An electron in an island with two mirror planes and 7 facets

In nm, the crystal is cut out by z ≥ 0, x + z ≤ 3, y + z ≤ 3 and y + 2z ≤ 5, with their images under sign changes of x and y. Bound the lowest eigenvalue λ of the continuum −∇² with hard walls, and the confinement energy 38.1λ/m meV for an effective mass of m = 0.25 electron masses.

Bounds are rounded outwards (lower ones down, upper ones up). Gaps, percentages and energies in meV come from the printed bounds.

facet | copies | corners | area | distance from (0, 0, 1) | copies×area/distance
z = 0 | 1 | (−3, −3, 0), (3, −3, 0), (3, 3, 0), (−3, 3, 0) | 36 | 1 | 36
x + z = 3 | 2 | (3, −3, 0), (3, 3, 0), (1, 1, 2), (1/2, 0, 5/2), (1, −1, 2) | 17√2/2 | √2 | 17
y + z = 3 | 2 | (−3, 3, 0), (−1, 1, 2), (1, 1, 2), (3, 3, 0) | 8√2 | √2 | 16
y + 2z = 5 | 2 | (−1/2, 0, 5/2), (1/2, 0, 5/2), (1, 1, 2), (−1, 1, 2) | 3√5/4 | 3√5/5 | 5/2

The volume is 12 + 34/3 + 32/3 + 3/2 = 71/2, and a ball of that volume has a lower level (Faber–Krahn), so λ ≥ 2.374. A trial state that is constant on scaled copies of the surface gives λ ≤ π²Σ(area/distance)/(3×volume) ≈ π²×71.500/(3×35.500), at most 6.627.

The section at height z has the area S = 36 − 24z + 4z² for 0 ≤ z ≤ 2 and 60 − 44z + 8z² for 2 ≤ z ≤ 5/2. By Faber–Krahn in the plane it costs at least V = (2.4048255…)²π/S, so the lowest level of −f″ + Vf is a lower bound. With each slab's least V, integrate −f″ + Vf = 3.16f downwards from f(5/2) = 0:

down to z | largest S | V ≥ | −f′/f
2.4 | 0.4800 | 37.8 | 11.1
2.3 | 1.120 | 16.2 | 5.99
2.2 | 1.920 | 9.46 | 4.16
2.1 | 2.880 | 6.30 | 3.17
2 | 4.000 | 4.54 | 2.51
1.9 | 4.840 | 3.75 | 2.06
1.8 | 5.760 | 3.15 | 1.70
1.7 | 6.760 | 2.68 | 1.42
1.6 | 7.840 | 2.31 | 1.16
1.5 | 9.000 | 2.01 | 0.939
1.4 | 10.24 | 1.77 | 0.731
1.3 | 11.56 | 1.57 | 0.532
1.2 | 12.96 | 1.40 | 0.337
1.1 | 14.44 | 1.25 | 0.140
1 | 16.00 | 1.13 | −0.064
0.9 | 17.64 | 1.02 | −0.281
0.8 | 19.36 | 0.938 | −0.520
0.7 | 21.16 | 0.858 | −0.793
0.6 | 23.04 | 0.788 | −1.12
0.5 | 25.00 | 0.726 | −1.54
0.4 | 27.04 | 0.671 | −2.12
0.3 | 29.16 | 0.623 | −3.03
0.2 | 31.36 | 0.579 | −4.73
0.1 | 33.64 | 0.540 | −9.56
0 | 36.00 | 0.504 | −275

With no node, λ ≥ 3.16. Among states even under x → −x and y → −y, Liu's Crouzeix–Raviart bound (9148 faces) puts the first two levels above 3.44 and 6.73. Given the second, Lehmann–Goerisch turns each Ritz upper bound into a lower one, here with polynomials on 74 tetrahedra:

degree | functions | lower | upper | gap/upper | time
2 | 85 | 3.75 | 3.98 | 5.8% | 10 ms
3 | 299 | 3.8691 | 3.8774 | 0.21% | 30 ms
4 | 726 | 3.8733 | 3.8745 | 0.031% | 80 ms
6 | 2515 | 3.87391 | 3.87407 | 0.0041% | 0.5 s

With 3.87391 ≤ λ ≤ 3.87407, the energy is 590.383 to 590.409 meV, of which Faber–Krahn proves 61% and the slices 82%. The lowest level that is odd under x → −x lies in [6.2728, 6.2775], by the same method, so it is 365.56 to 366.31 meV higher. The lowest level that is odd under y → −y lies in [6.2844, 6.2877], by the same method, so it is 367.33 to 367.87 meV higher.